The Hartree–Fock weight in dichlorine, from energy moments

Dichlorine, Cl₂, has a bond of 2.01 Å along z. Ĥ is the Coulomb Hamiltonian of 12 electrons (22 more are frozen) in 9 orbitals: 4σu² 5σg² 2πu⁴ 2πg⁴ of Hartree–Fock (RHF) in cc-pVTZ, and the span of their 3 most occupied MP2 natural virtuals. Its rounded integrals define a finite-basis problem, not the continuum one. Energies are in mEh, with totals counted from E(RHF) = −918.998 Eh. The Fock levels are 4σu −1017, 5σg −593, 2πu −566, 2πg −445, 5σu 108 and 3πu 556. Percentages are uncertified weights of vectors in excitations i → a of the RHF determinant (only the largest are listed).

ψ is the lowest of 362 ¹Ag states (in D₂h), with energy E₀. Bound w = |⟨Φ|ψ⟩|², for the RHF determinant Φ, from its Lanczos coefficients a_k (diagonal) and b_k, which encode its energy moments, and a sharp floor under the second level. Bounds are rounded outwards. Widths are taken from the printed bounds; other table entries, intermediate steps and diagnostics use unrounded values.

As exceptions, (V/D)², the share of the variance and the share of the slack come from the printed numbers.

The second ¹Ag level (84% 2πg² → 5σu²), rounded down, is β = 351. A verified Cholesky factorization of Ĥ − β plus a rank-one term proves that only ψ lies below it (this step needs the whole matrix, and is not timed below). So w is Φ's whole weight below 351. These are the heaviest excitations in ψ, each with the norm V and mean energy D of its part of ĤΦ, and the first-order weight (V/D)² (all uncertified):
excitation | coupling V | energy D | (V/D)² | weight in ψ
5σg² → 5σu² | 123 | 812 | 0.023 | 0.015
5σg 2πg → 5σu 3πu | 171 | 1330 | 0.017 | 0.012
2πg² → 3πu² | 111 | 1526 | 0.0053 | 0.0033
4σu 2πu → 5σu 3πu | 110 | 1741 | 0.0040 | 0.0031
2πu² → 3πu² | 105 | 1723 | 0.0037 | 0.0028

Their V² make up 85% of the variance, b₁² = 305.64². With a₁ = 0, Cantelli's inequality gives w ≥ 351²/(351² + 305.64²) ≈ 0.568. Next, a₂ = 1691.66, so the Ritz values are 845.83 ∓ √(845.83² + 305.64²) = −53.53 and 1745.19. As E₀ is below the first, averaging (Ĥ − 1745.19)² in Φ gives w ≤ (305.64² + 1745.19²)/1798.72² ≈ 0.971 (Gauss). For the other side, the pivots of the Lanczos matrix minus β start from d₁ = −351, with d₂ = 1691.66 − 351 + 305.64²/351 = 1606.8. Closing the chain with a* = β + b₂²/d₂ = 351 + 638.19²/1606.8 = 604.5 makes β an eigenvalue, with the levels −79.5, 351 and 2024.6 (Gauss–Radau) and the lowest eigenvector (1, −0.2600, 0.2426). No spectrum with these moments has less weight below β (Chebyshev–Markov–Stieltjes), so w ≥ 1/(1 + 0.2600² + 0.2426²) ≈ 0.887.

Repeating this for 8 steps (1 ms to find a_k and b_k), the lowest levels also enclose E₀ (Lehmann, Ritz). The last column uses the uncertified w = 0.95805:
k | a_k | b_k | d_k | a* | E₀ ≥ | E₀ ≤ | w ≥ | w ≤ | width/(1 − w)
1 | 0 | 306 | −351 | 85 | −266.2 | 0 | 0.568 | 1 | 10
2 | 1692 | 638 | 1607 | 604 | −79.5 | −53.5 | 0.887 | 0.971 | 2.0
3 | 2692 | 1223 | 2088 | 1067 | −63.6 | −58.3 | 0.941 | 0.964 | 0.55
4 | 2940 | 1543 | 1873 | 1622 | −61.2 | −59.4 | 0.9520 | 0.9603 | 0.20
5 | 3631 | 1465 | 2009 | 1420 | −60.41 | −59.91 | 0.9558 | 0.9588 | 0.072
6 | 3792 | 1361 | 2372 | 1131 | −60.14 | −60.02 | 0.95746 | 0.95827 | 0.019
7 | 3128 | 1312 | 1996 | 1214 | −60.079 | −60.049 | 0.95789 | 0.95813 | 0.0057
8 | 2945 | 1228 | 1731 | 1222 | −60.0648 | −60.0572 | 0.958008 | 0.958077 | 0.0016

At k = 3, 74% of the slack is in the lower bound, whose spectrum puts 0.029 at 351. The true second level has no weight, and the heaviest excited levels have 0.0048 at 801 (61% 2πu → 3πu), 0.0059 at 1208 (48% 5σg 2πg → 5σu 3πu) and 0.0047 at 1670 (26% 2πu² → 3πu²), uncertified. Lowering β to 145 or 22 would leave w ≥ 0.896 or 0.679. Knowing E₀ = −60.06 would give Eckart's w ≥ 351/411.06 ≈ 0.853, and Gordon's w ≤ 1/(1 + (60.06/305.64)²) ≈ 0.963, and then [0.948, 0.960] at k = 2, [0.9557, 0.9585] at k = 3 and [0.95726, 0.95814] at k = 4.

Varying Cl–Cl, with new orbitals each time:
Cl–Cl | b₁ | a₂ | b₂ | β | w ≥ (Cantelli) | w at k = 2 | w later | heaviest excitation
1.70 Å | 316 | 1875 | 618 | 598 | 0.781 | [0.941, 0.974] | [0.9667, 0.9684] at k = 4 | 1.1% 5σg 2πg → 5σu 3πu
2.01 Å | 306 | 1692 | 638 | 351 | 0.568 | [0.887, 0.971] | [0.9558, 0.9588] at k = 5 | 1.5% 5σg² → 5σu²
2.40 Å | 289 | 1460 | 710 | 128 | 0.163 | [0.613, 0.965] | [0.9189, 0.9226] at k = 7 | 5.6% 5σg² → 5σu²
2.70 Å | 279 | 1322 | 778 | 20 | 0.005 | [0.169, 0.961] | [0.8598, 0.8625] at k = 9 | 12% 5σg² → 5σu²
3.20 Å | 271 | 1167 | 882 | −85 | none | [0, 0.954] | [0.7186, 0.7219] at k = 12 | 27% 5σg² → 5σu²

So w falls at each step from 1.70 Å to 3.20 Å.